Choosing N-representability conditions beyond P, Q and G: 7 electrons in 6 orbitals of FeCH₃ with its Fe–C bond stretched to 3.10 Å

FeCH₃, with its Fe–C bond stretched from 1.98 to 3.10 Å. We keep 7 electrons in 6 atom-centred combinations of ROHF/def2-SVP orbitals of the doublet, and freeze the other 28. They are 1 = d(Fe), 2 = d′(Fe), 3 = s(Fe), 4 = sp(C→Fe), 5 = d′′(Fe), 6 = d′′′(Fe).

H = Σ h_pq E_pq + ½ Σ (pq|rs)(E_pq E_rs − δ_qr E_ps), where E_pq = a_p†a_q + b_p†b_q, and a and b annihilate up and down electrons. Our bounds are for this finite model, defined by these rounded integrals, with h_pq = h_qp, (pq|rs) = (qp|rs) = (rs|pq) and all others zero. Repulsion integrals under 2 were replaced by their mean field. All energies are in millihartree.
h11 = −4038, h22 = −4047, h33 = −2126, h44 = −1701, h55 = −3976, h66 = −4084, h13 = −119, h14 = 22, h16 = −16, h23 = −2, h34 = −38, h36 = 227, h46 = −46
(11|11) = 852, (11|22) = 790, (11|33) = 352, (11|44) = 203, (11|55) = 792, (11|66) = 813, (22|22) = 858, (22|33) = 352, (22|44) = 203, (22|55) = 794, (22|66) = 816, (33|33) = 269, (33|44) = 204, (33|55) = 351, (33|66) = 352, (44|44) = 576, (44|55) = 199, (44|66) = 204, (55|55) = 861, (55|66) = 789, (66|66) = 865
(12|12) = 32, (13|13) = 10, (15|15) = 33, (16|16) = 22, (23|23) = 8, (25|25) = 33, (26|26) = 22, (34|34) = 8, (35|35) = 7, (36|36) = 13, (56|56) = 39
(11|13) = 29, (11|14) = −8, (11|16) = 4, (11|34) = −6, (11|36) = −52, (11|46) = 14, (11|56) = −2, (22|13) = 27, (22|14) = −7, (22|16) = 4, (22|23) = 2, (22|34) = −6, (22|36) = −53, (22|46) = 14, (22|56) = 2, (33|13) = 6, (33|34) = 2, (33|36) = −11, (33|46) = 2, (44|13) = 4, (44|14) = 2, (44|34) = 2, (44|36) = −9, (44|46) = −2, (55|13) = 27, (55|14) = −7, (55|16) = 3, (55|34) = −7, (55|36) = −46, (55|46) = 14, (66|13) = 28, (66|14) = −7, (66|16) = 4, (66|23) = 2, (66|34) = −6, (66|36) = −58, (66|46) = 15
(12|23) = 2, (12|56) = 17, (13|16) = −3, (13|25) = 4, (13|36) = −3, (15|23) = 3, (15|26) = −8, (15|35) = 2, (16|25) = −8, (23|26) = −3, (36|46) = −2

How cheaply can we bound the energy E of the lowest doublet to within 7? The variational 2-RDM (two-electron reduced density matrix) lower bound, or bootstrap, is a semidefinite program. Its unknowns are the one- and two-body moments (expectation values), and it minimizes ⟨H⟩ under conditions that the true state meets. The moments that it finds, the minimizer, need not be those of any state. They can be taken real, and averaged over spin rotations. For an open shell, averaging over rotations makes the program smaller but the bound weaker. We start with the sum rules ⟨N⟩ = 7, ⟨E_pq N⟩ = 7⟨E_pq⟩ and ⟨S²⟩ = ¾, and with ⟨O†O⟩ ≥ 0 for every O that removes two electrons (the P condition), adds two (Q) or moves one (G). At each step we try further conditions, going on to larger ones, up to a limit, if none gains much. We shortlist them by their results, and from that list keep the cheapest that meets the target, or else the cheapest that gains at least half as much as the best.

For orbital 1, say, α1 = a1†a1, β1 = b1†b1, α1′ = 1 − α1, n1 = E11, m1 = 2 − n1, q1 = n1 − 1, S1 is its spin, and z1 and s1 project on zero and single occupation. A configuration lists the number of electrons in each orbital. The upper bound comes from a trial state, here the lowest doublet eigenvector, at −13203.78. Its main configurations, with their weights rounded down, are 111112 72.7%, 211111 13.9%, 112111 2.5%, 210211 2.2%, 110212 1.7%, 210112 0.95%. Numbers are computed in floating point unless they are called proved. Proved bounds are rounded outwards. Unproved energies and gains can be off by 1 in their last digit, as we round them so that they add up. Working uses the printed numbers, an expectation value given without working uses the unrounded moments, and a 0 may be a small number rounded.

Step 1. P, Q and G give −13273.05, which leaves a gap of 69.27. We show a few of the moments, rounded, in units of 10⁻³. We mostly pick ones that differ a lot from the trial state's, or that a test below depends on.
moment | meaning | trial state | minimizer
q3 | excess electrons in s(Fe) | −19 | 159
s3 | s(Fe) singly occupied | 901 | 678
q3q4 | excess electrons in s(Fe) times excess electrons in sp(C→Fe) | −54 | −193
S2·S3 | spin correlation of d′(Fe) and s(Fe) | −481 | −113
S3·S4 | spin correlation of s(Fe) and sp(C→Fe) | 101 | −265
E43 | an electron from s(Fe) to sp(C→Fe) | 166 | 533
E21E56 | electrons from d(Fe) to d′(Fe) and from d′′′(Fe) to d′′(Fe) | −47 | −296
Against the trial state, the minimizer changes the terms of H that move no electrons by +5.6. Among the others, it saves most on moving an electron from s(Fe) to sp(C→Fe) (−45.7).

Erdahl's T1 condition is ⟨O†O + OO†⟩ ≥ 0 for any sum O of products of three annihilators. The three-body terms cancel. T2 is like T1, but for products of a creator followed by two annihilators. The negative eigenvalues of the whole T1 matrix, over spin orbitals, add up to −2060 in those units, with most weight on products of the orbitals 345 (11%), 255 (7%), 155 (5%) and 125 (5%). Those of T2 add up to −10927, led by 5†34 (2%), 1†25 (2%), 1†34 (2%) and 2†15 (2%).

To find the numbered tests, we scan thousands of simple inequalities at the minimizer, and pick a few that it breaks, favouring short ones with a large estimated gain. For contrast, we sometimes add one that it meets.

(1) Let T = S3 + S4, the spin of s(Fe) and sp(C→Fe), and R = S − T. They must couple to spin ½, so T·S = ½(S² + T² − R²) is 0 if T² = 0, and otherwise has these ranges: T² = ¾, −¼ to ¾; T² = 2, −½ to 1. So T² + 3 T·S ≥ 0.
⟨T²⟩ = ⟨¾ s3 + ¾ s4 + 2 S3·S4⟩ = ¾(678) + ¾(785) + 2(−265) ≈ 567
⟨T·R⟩ = ⟨S1·S3 + S2·S3 + S3·S5 + S3·S6 + S1·S4 + S2·S4 + S4·S5 + S4·S6⟩ = −78 + (−113) + (−263) + 14 + (−209) + (−178) + (−211) + (−158) = −1196
With T·S = T² + T·R, ⟨T² + 3 T·S⟩ = ⟨4 T² + 3 T·R⟩ = 4(567) + 3(−1196) = −1320, which is impossible. The trial state gives 389. Mixing in 1320/1709 ≈ 77% of the trial state would repair it, so alone it can close at most that much of the gap.

(2) X = q3 + q4, the electrons in s(Fe) and sp(C→Fe) less 2, takes integer values, so X² ≥ X.
⟨X⟩ = ⟨q3 + q4⟩ = 159 + 172 = 331
⟨X²⟩ = ⟨2 − s3 − s4 + 2 q3q4⟩ = 2000 − 678 − 785 + 2(−193) = 151
⟨½X(X − 1)⟩ = ½(151) − ½(331) = −90, which is impossible. The trial state gives 11.4.

T2′ extends T2 by letting each of its two squares add its own single annihilators, on any of the same orbitals, to O. Braces limit O to some orbitals. Three sets in braces give the orbitals for each of O's three factors. Doublet or quartet limits O to that spin. We can ask that a few orbitals have a positive reduced density matrix, with only the electron numbers and spins that the other orbitals can complete. Its higher moments are new unknowns, shared with any other condition on those orbitals.
A condition's cost is its number of Lagrange multipliers: one for an equation or inequality, and r(r + 1)/2 for each spin block with r rows, which makes 2034 for P, Q and G. Its least eigenvalue is that of its matrix at the current minimizer, in the moments' units, with a row for each distinct product of operators. Its gain is the rise in the bound when we add it and solve again. A density matrix has a row for each allowed state. Higher moments are chosen to make the least eigenvalue as large as possible, even where kept conditions share them.
To search for good orbitals for a type of condition, we estimate the gains of many choices, solve with up to three of the most promising, and list the best. Other candidates may just take the orbitals of a numbered test. In all we solve with 18 conditions, and list 8.
condition | cost | least eigenvalue | gain
(2) alone | 1 | – | 11.40
(1) alone | 1 | – | 9.72
(1) for every choice of orbitals | 15 | – | 10.13
T1 on {3,4,6} | 37 | −54 | 8.17
T2′ on {5,6} | 81 | −58 | 0.40
density matrix of {3,4,5} | 104 | −3.1 | 12.72
T1 on {3}{3,4,6}{1,4,5,6} | 151 | −58 | 10.77
quartet T2 on {2,3,5,6}†{2,4,5}{3,4,5} | 300 | −59 | 1.52
We keep (2) alone, and the gap falls to 57.87.

Step 2.
moment | meaning | trial state | minimizer
s4 | sp(C→Fe) singly occupied | 935 | 828
q5m6 | excess electrons in d′′(Fe) times holes in d′′′(Fe) | 17 | −108
S2·S3 | spin correlation of d′(Fe) and s(Fe) | −481 | −109
S3·S4 | spin correlation of s(Fe) and sp(C→Fe) | 101 | −188
E43 | an electron from s(Fe) to sp(C→Fe) | 166 | 448

The negative eigenvalues of T1 add up to −1525, led by 255 (8%), 345 (8%), 155 (7%) and 344 (4%). Those of T2 add up to −9140, led by 5†34 (2%), 1†34 (2%), 4†45 (2%) and 6†55 (2%).

(3) While sp(C→Fe) holds one electron, the other orbitals have spin 0 or 1, to make ½ in all. Then S4·S = ½(S² + S4² − (S − S4)²) is ¾ or −¼. So S4·S ≥ −¼ s4.
⟨S4·S⟩ = ⟨¾ s4 + S1·S4 + S2·S4 + S3·S4 + S4·S5 + S4·S6⟩ = ¾(828) + (−238) + (−240) + (−188) + (−360) + (−115) = −520
⟨¼ s4 + S4·S⟩ = ¼(828) + (−520) = −313, which is impossible. The trial state gives 23.

(4) An orbital that is empty or doubly occupied acts as a spin ½ (Anderson's pseudospin), which adding a pair flips. W = ¼[(n5 − 1)(n6 − 1) − (E56² + E65²)] is a product of the pseudospins of d′′(Fe) and d′′′(Fe). It is ¼ or −¾ if neither is singly occupied, and otherwise 0. So W ≤ ¼(1 − s5).
⟨¼(1 − s5) − W⟩ = ⟨¼ − ¼ q5 − ¼ s5 + ¼ q5m6 + ½ E56²⟩ = 250 − ¼(−2) − ¼(948) + ¼(−108) + ½(−61) = −44, which is impossible. The trial state gives 8.7. So alone it can close at most 44/52.7 ≈ 83% of the gap.

The stability condition is ⟨[O†, [H, O]]⟩ ≥ 0 for every combination O of the E_pq, which keeps N and S and so can't lower the energy.
We solve with 31 conditions, and list 12. From a long list like this one we also drop some at random, but never the best of all.
condition | cost | least eigenvalue | gain
(4) alone | 1 | – | 0.37
(3) alone | 1 | – | 4.51
(3) for every choice of orbitals | 6 | – | 6.79
(4) for every choice of orbitals | 30 | – | 0.37
T1 on {3,4,6} | 37 | −33 | 2.81
T1 on {3}{3,4}{1,4,6} | 39 | −36 | 4.16
T1 on {3}{1,4}{3,4,6} | 51 | −36 | 3.96
density matrix of {3,4,6} | 104 | −4.3 | 7.24
quartet T2 on {1,3,4,5,6}†{3,5}{4,5} | 120 | −61 | 0.88
stability condition | 666 | – | 0.00
density matrix of {1,3,4,6} | 846 | −2.1 | 14.43
T1 on {1,3,4,5,6} | 875 | −54 | 6.83
We keep the density matrix of {3,4,6}, and the gap falls to 50.63.

Step 3.
moment | meaning | trial state | minimizer
q2m6 | excess electrons in d′(Fe) times holes in d′′′(Fe) | 28 | 356
q5m6 | excess electrons in d′′(Fe) times holes in d′′′(Fe) | 17 | −99
S2·S3 | spin correlation of d′(Fe) and s(Fe) | −481 | −136
S3·S4 | spin correlation of s(Fe) and sp(C→Fe) | 101 | −269
E43 | an electron from s(Fe) to sp(C→Fe) | 166 | 533

The negative eigenvalues of T1 add up to −1468, led by 345 (15%), 255 (8%), 155 (5%) and 146 (5%). Those of T2 add up to −8025, led by 5†34 (3%), 1†34 (2%), 1†25 (2%) and 2†15 (2%).

(5) This tests the amplitude for moving two electrons from d(Fe) and d′′′(Fe) to d′(Fe) and d′′(Fe) with the T2 operators u = b6†a5b5, v = b1†b2a5 and w = b2†b1a5, writing (u,v) for ⟨u†v + vu†⟩.
(u,u) = ⟨α5β5β6′ + α5′β5′β6⟩ = ⟨1 − α5 − β5 − β6′ + α5β5 + α5β6′ + β5β6′⟩ = 1000 − 517 − 517 − 293 + 47 + 115 + 129 = −36, which is already impossible
(v,v) = ⟨β1′β2α5 + β1β2′α5′⟩ = ⟨β1 − β1β2 − β1α5 + β2α5⟩ = 622 − 407 − 253 + 236 = 198
(w,w) = ⟨β1β2′α5 + β1′β2α5′⟩ = ⟨β2 − β1β2 + β1α5 − β2α5⟩ = 606 − 407 + 253 − 236 = 216
(u,v) = ⟨−b1†b5†b6b2⟩ = 59
(u,w) = ⟨−b2†b5†b6b1⟩ = 80
(v,w) = 0
For O = 4u − v − w, (O,O) = 16(−36) + 198 + 216 − 8(59) − 8(80) + 2(0) = −1274, which is impossible. The trial state gives 505.

(6) X = m6 − q2, or 3 less the electrons in d′(Fe) and d′′′(Fe), takes integer values, so X² ≥ X.
⟨X⟩ = ⟨m6 − q2⟩ = 587 − 213 = 374
⟨X²⟩ = ⟨1 + m6 − s2 + 2 z6 − 2 q2m6⟩ = 1000 + 587 − 763 + 2(43) − 2(356) = 198
⟨½X(X − 1)⟩ = ½(198) − ½(374) = −88, which is impossible. The trial state gives 9.3.

We solve with 14 conditions, and list 7.
condition | cost | least eigenvalue | gain
(6) for every choice of orbitals | 15 | – | 1.93
T1 on {1,3}{1,2,4,5}{2,3,4,5} | 573 | −68 | 4.06
T2′ on {1,3,4} | 606 | −71 | 1.99
quartet T2 on {2,3,4,5}†{1,4,5,6}{3,4,5,6} | 820 | −74 | 3.01
density matrix of {1,2,5,6} | 846 | −3.6 | 12.73
density matrix of {1,3,4,6} | 846 | −2.1 | 7.19
T1 on {1,3,4,5,6} | 875 | −70 | 4.72
We keep the density matrix of {1,2,5,6}, and the gap falls to 37.90.

Step 4.
moment | meaning | trial state | minimizer
q3q4 | excess electrons in s(Fe) times excess electrons in sp(C→Fe) | −54 | −141
S1·S4 | spin correlation of d(Fe) and sp(C→Fe) | −419 | −285
S2·S3 | spin correlation of d′(Fe) and s(Fe) | −481 | −252
S3·S4 | spin correlation of s(Fe) and sp(C→Fe) | 101 | −129
E43 | an electron from s(Fe) to sp(C→Fe) | 166 | 396
Against the trial state, the minimizer changes the terms of H that move no electrons by +3.3. Among the others, it saves most on moving an electron from s(Fe) to sp(C→Fe) (−29.6).

The negative eigenvalues of T1 add up to −1686, led by 345 (10%), 234 (7%), 134 (6%) and 136 (5%). Those of T2 add up to −8140, led by 5†34 (3%), 2†34 (2%), 1†34 (2%) and 4†45 (2%).

(7) Let T = S3 + S4 + S5, the spin of s(Fe), sp(C→Fe) and d′′(Fe), and X = s3 + s4 + s5 − 2. If all are singly occupied, X = 1 and a spin is left over, so T² ≥ ¾. Otherwise X ≤ 0. So T² ≥ ¾X.
⟨T² − ¾X⟩ = ⟨3/2 + 2 S3·S4 + 2 S3·S5 + 2 S4·S5⟩ = 1500 + 2(−129) + 2(−235) + 2(−361) = 50, so it holds. The trial state gives 370.

(8) Let T = S1 + S2 + S5 + S6, the spin of d(Fe), d′(Fe), d′′(Fe) and d′′′(Fe), and R = S − T. They must couple to spin ½, so T·S = ½(S² + T² − R²) is 0 if T² = 0, and otherwise has these ranges: T² = ¾, −¼ to ¾; T² = 2, −½ to 1; T² = 15/4, −¾ to 5/4; T² = 6, −1 to 3/2. So 15 + 2 T² − 18 T·S ≥ 0.
⟨T²⟩ = ⟨¾ s1 + ¾ s2 + ¾ s5 + ¾ s6 + 2 S1·S2 + 2 S1·S5 + 2 S1·S6 + 2 S2·S5 + 2 S2·S6 + 2 S5·S6⟩ = ¾(829) + ¾(933) + ¾(965) + ¾(224) + 2(178) + 2(169) + 2(−25) + 2(197) + 2(−1) + 2(42) ≈ 3333
⟨T·R⟩ = ⟨S1·S3 + S1·S4 + S2·S3 + S2·S4 + S3·S5 + S4·S5 + S3·S6 + S4·S6⟩ = −227 + (−285) + (−252) + (−308) + (−235) + (−361) + (−41) + (−63) = −1772
With T·S = T² + T·R, ⟨15 + 2 T² − 18 T·S⟩ = ⟨15 − 16 T² − 18 T·R⟩ = 15000 − 16(3333) − 18(−1772) = −6432, which is impossible. The trial state gives 605.

(9) X = α3 + α4 + α5 − 1 takes integer values, so X(X − 1) ≥ 0.
⟨½X(X − 1)⟩ = ⟨1 − α3 − α4 − α5 + α3α4 + α3α5 + α4α5⟩ = 1000 − 484 − 561 − 497 + 195 + 161 + 158 = −28, which is impossible. The trial state gives 48.

We solve with 17 conditions, and list 9.
condition | cost | least eigenvalue | gain
(8) alone | 1 | – | 13.64
(7) alone | 1 | – | 0.00
density matrix of {1,3,4} | 104 | −7.5 | 4.30
density matrix of {3,4,5} | 104 | −2.2 | 0.77
T1 on {3,4}{1,4,5}{3,4,6} | 259 | −58 | 4.40
T2′ on {1,3,4} | 606 | −96 | 2.38
quartet T2 on {1,2,3,4}†{1,3,4,5}{2,3,4,5} | 820 | −89 | 4.89
density matrix of {1,3,4,6} | 846 | −2.3 | 7.00
T1 on {1,2,3,4,5} | 875 | −77 | 5.86
We keep (8) alone, and the gap falls to 24.26.

Step 5.
moment | meaning | trial state | minimizer
S2·S3 | spin correlation of d′(Fe) and s(Fe) | −481 | −67
S3·S4 | spin correlation of s(Fe) and sp(C→Fe) | 101 | −178
S3·S5 | spin correlation of s(Fe) and d′′(Fe) | −357 | 48
E43 | an electron from s(Fe) to sp(C→Fe) | 166 | 436
E53E56 | electrons from s(Fe) to d′′(Fe) and from d′′′(Fe) to d′′(Fe) | 1 | −114

The negative eigenvalues of T1 add up to −1795, led by 136 (7%), 146 (6%), 145 (6%) and 134 (5%). Those of T2 add up to −9149, led by 5†34 (3%), 4†45 (2%), 1†34 (2%) and 3†45 (2%).

(10) This tests the amplitude for moving an electron from d′′′(Fe) to s(Fe) with the T2 operators u = b5†a3a4, v = b1†a2a4, w = b5†a4a6 and x = b6†a4a5.
(u,u) = ⟨α3α4β5′ + α3′α4′β5⟩ = ⟨β5 + α3α4 − α3β5 − α4β5⟩ = 39
(v,v) = ⟨β1′α2α4 + β1α2′α4′⟩ = ⟨β1 − β1α2 − β1α4 + α2α4⟩ = 75
(w,w) = ⟨α4β5′α6 + α4′β5α6′⟩ = ⟨α4 − α4β5 − α4α6′ + β5α6′⟩ = 119
(x,x) = ⟨α4α5β6′ + α4′α5′β6⟩ = ⟨1 − α4 − α5 − β6′ + α4α5 + α4β6′ + α5β6′⟩ = 73
(u,v) = ⟨−a2†b5†b1a3⟩ = 32
(u,w) = ⟨−a3†a6α4 + a3†a6β5⟩ = −81
(u,x) = ⟨a5†b5†b6a3⟩ = −57
(v,w) = ⟨a2†b5†b1a6⟩ = 18
(v,x) = ⟨a5†b1†b6a2⟩ = 20
(w,x) = ⟨−a5†b5†b6a6⟩ = 5
For O = 2u − v + w + x, (O,O) = 4(39) + 75 + 119 + 73 − 4(32) + 4(−81) + 4(−57) − 2(18) − 2(20) + 2(5) = −323, which is impossible. The trial state gives 493. So alone it can close at most 323/816 ≈ 40% of the gap.

We solve with 29 conditions, and list 12.
condition | cost | least eigenvalue | gain
(10) alone | 1 | – | 0.34
(10) with any coefficients | 10 | −47 | 0.35
T1 on {1,3,4,6} | 220 | −70 | 3.33
T2′ on {1,3,4} | 606 | −102 | 2.38
density matrix of {1,3,4,6} | 846 | −2.4 | 6.22
T1 on {1,3,4,5,6} | 875 | −85 | 3.87
all of T1 | 2695 | −100 | 7.07
T2′ on {1,3,4,6} | 2928 | −113 | 3.39
T2′ on {1,3,4,6}†{1,2,3,4}{2,3,4,6} | 6073 | −110 | 4.13
T2′ on {1,2,3,5,6} | 10455 | −191 | 5.18
T2 on {1,2,3,4,5,6}†{1,2,3,4,5}{1,2,3,4,5} | 13155 | −137 | 6.98
all of T2 | 27531 | −162 | 13.16
We keep all of T1, and the gap falls to 17.19.

Step 6.
moment | meaning | trial state | minimizer
s4 | sp(C→Fe) singly occupied | 935 | 810
S2·S3 | spin correlation of d′(Fe) and s(Fe) | −481 | −29
S3·S4 | spin correlation of s(Fe) and sp(C→Fe) | 101 | −248
S3·S5 | spin correlation of s(Fe) and d′′(Fe) | −357 | −2
E43 | an electron from s(Fe) to sp(C→Fe) | 166 | 508

The negative eigenvalues of T2 add up to −2173, led by 4†45 (5%), 1†34 (4%), 5†34 (4%) and 4†14 (3%).

(11) Let T = S4 + S6, the spin of sp(C→Fe) and d′′′(Fe), and R = S − T. They must couple to spin ½, so T·S = ½(S² + T² − R²) is 0 if T² = 0, and otherwise has these ranges: T² = ¾, −¼ to ¾; T² = 2, −½ to 1. So T² + 3 T·S ≥ 0.
⟨T²⟩ = ⟨¾ s4 + ¾ s6 + 2 S4·S6⟩ = ¾(810) + ¾(322) + 2(−111) = 627
⟨T·R⟩ = ⟨S1·S4 + S2·S4 + S3·S4 + S4·S5 + S1·S6 + S2·S6 + S3·S6 + S5·S6⟩ = −229 + (−185) + (−248) + (−318) + (−24) + (−60) + (−29) + 14 = −1079
With T·S = T² + T·R, ⟨T² + 3 T·S⟩ = ⟨4 T² + 3 T·R⟩ = 4(627) + 3(−1079) = −729, which is impossible. The trial state gives 197. So alone it can close at most 729/926 ≈ 79% of the gap.

condition | cost | least eigenvalue | gain
(11) alone | 1 | – | 0.87
all of T2 | 27531 | −62 | 6.54
all of T2′ | 30201 | −111 | 8.02
We keep all of T2, and the gap falls to 10.65.

We stop here, as the conditions have grown too costly.

These six additions cost 31178, and fall short of the target. Leaving out each addition in turn would lose 0.00, 3.14, 8.35, 0.97, 0.45 and 6.54. For comparison, P, Q and G would leave 50.46 with all of T1 at a cost of 2695, or 33.69 with all of T2′ at a cost of 30201.

For the member of the multiplet with Sz = S, which S₊ annihilates, instead of the average over rotations, P, Q and G alone would cost 5772 and leave an energy gap of 47.40.

For the conditions that we kept, the Lagrange multipliers write H as a constant plus terms with nonnegative expectation values (a sum-of-squares certificate, too long to print). Rounding them and the trial state, checking in exact arithmetic and rounding the result outwards proves −13214.43 ≤ E ≤ −13203.77.
Evaluating the certificate in the trial state shows where the remaining gap is, rounded so as to add up: 1.15 in Q, 0.14 in G, 0.76 in the density matrix of {3,4,6}, 1.01 in the density matrix of {1,2,5,6}, 1.30 in (8), 0.42 in all of T1 and 5.87 in all of T2. The other conditions have under 0.01 each.